Stretching zero-point energy of diiodoamine

Consider the 3 bonds of diiodoamine (SMILES INI), leaving out all other motion: 1 and 2 are N–I (2.102 Å, a = 1.7 Å⁻¹); 3 is N–H (1.020 Å, a = 2.16 Å⁻¹). With Δrᵢ a bond's extension and aᵢ its Morse parameter, let xᵢ = aᵢΔrᵢ ∈ ℝ, pᵢ = −i∂/∂xᵢ and yᵢ = 1 − exp(−xᵢ). Wilson's kinetic matrix and B3LYP/def2-TZVPP force constants, rounded and without couplings under 0.4%, give symmetric matrices g and f. In cm⁻¹, H = p·gp + y·fy, with

p·gp = 3.86(p₁² + p₂²) + 83.7p₃² − 2.9p₁p₂ − 1.8(p₁p₃ + p₂p₃),
y·fy = 18200(y₁² + y₂²) + 36000y₃² + 5000y₁y₂ − 1400(y₁y₃ + y₂y₃).

Bound its lowest eigenvalue E. All claims are about this model, not about experiment.

Bounds, including any figure marked "at least", are rounded outwards (lower ones down, upper ones up); within lower bounds, ε and d·η/2 are rounded up, and the bonds' energies down, while the full N is shrunk slightly. The percentages below come from the printed numbers.

Uncoupled, each bond would be a Morse oscillator with energy √(gᵢᵢfᵢᵢ) − gᵢᵢ/4, in all 2·264.086 + 1714.932 = 2243.104. Since |2gᵢⱼpᵢpⱼ| ≤ ε(gᵢᵢpᵢ² + gⱼⱼpⱼ²) for ε = |gᵢⱼ|/√(gᵢᵢgⱼⱼ), and likewise for f, paying for the cross terms leaves the shares (0.573, 0.573, 0.898) of the gᵢᵢ and (0.834, 0.834, 0.944) of the fᵢᵢ. So E ≥ 2·182.67 + 1579.43 = 1944.77, and with one quantum in bond 1 the next level is at least 2306.8.

Completing a square with any vector field F(x) gives p·gp ≥ div F − F·g⁻¹F. Take F = N(y − η) for a matrix N with diagonal d, so that div F = Σdᵢ(1 − yᵢ), and put η = f⁻¹d/2. What remains is a quadratic form, and

E ≥ tr N − d·η/2 whenever f − Nᵀg⁻¹N ⪰ 0.

For N = diag(195.6, 195.6, 1679.6) that matrix has the pivots 6600, 6050, 3.16, and E ≥ 2070.8 − 20.86. The choice N = √(gf) makes the matrix vanish. Its trace is half the sum of the harmonic frequencies 444.4, 577.5, 3473.5, which before their rounding is at least 2247.661. It has d = (255.92, 255.92, 1735.82) and η = (0.00701, 0.00701, 0.0244), whose unrounded values give d·η/2 ≤ 22.954. A rounded version that passes the test exactly is N = [255.91, −32.81, −17.4; −32.81, 255.91, −17.4; −39.42, −39.42, 1735.8], which gives 2224.667.

From above, take the product of exp(−bᵢ(1 − mᵢ)xᵢ + bᵢyᵢ), with b = (68.67, 68.67, 20.74) and means ⟨y⟩ = m = (0.00723, 0.00723, 0.0244). Its energy is 1109.94 (kinetic) + 1109.83 (variances) + 23.10 (m·fm). Ritz's method multiplies it by polynomials in y. Each distance below is to the best opposite bound, 2224.7591 or 2224.7629, relative to the anharmonic correction 22.954.

method | bound | distance | time
N diagonal | ≥ 2049.94 | 762% | 30 ms
N full (9 entries) | ≥ 2224.707 | 0.24% | 6 ms
degree 0 (1 function) | ≤ 2242.9 | 79% | 20 ms
degree 2 (10 functions) | ≤ 2225.49 | 3.2% | 20 ms
degree 4 (35 functions) | ≤ 2224.799 | 0.17% | 20 ms
degree 6 (84 functions) | ≤ 2224.7646 | 0.024% | 20 ms
degree 8 (165 functions) | ≤ 2224.7629 | 0.017% | 30 ms

Temple's inequality, with the variance 0.3014 at degree 8 and the next level's bound 2306.8, gives E ≥ 2224.7591. That beats the full N. So 2224.7591 ≤ E ≤ 2224.7629 for diiodoamine, and the uncoupled value is too high by at least 18.

Forcing some entries of N to zero, and maximizing its trace again, shows what the 2 kinds of pair with the largest |NᵢⱼNⱼᵢ| are worth; the loss is the fall in the lower bound. Couplings are relative to the geometric mean of the diagonal, and the correlation of the y's is the Ritz state's.

pairs | bonds | in g | in f | correlation | loss
(1,2) | N–I, N–I | −0.376 | 0.137 | −0.261 | 65
(1,3) (2,3) | N–I, N–H | −0.050 | −0.027 | −0.010 | 78

For other masses, recalculate the full N, and the Ritz value at degree 8 with b and m adapted to the new g. A deuteron on bond 3 makes g₃₃ = 44.71 and 1766.981 ≤ E ≤ 1767.038.

Gaps and ratios use the printed bounds unless stated. Intermediate decimals and uncertified values are each rounded from full precision. The final lower bound is from Temple's inequality. The rounded N that is printed proves less.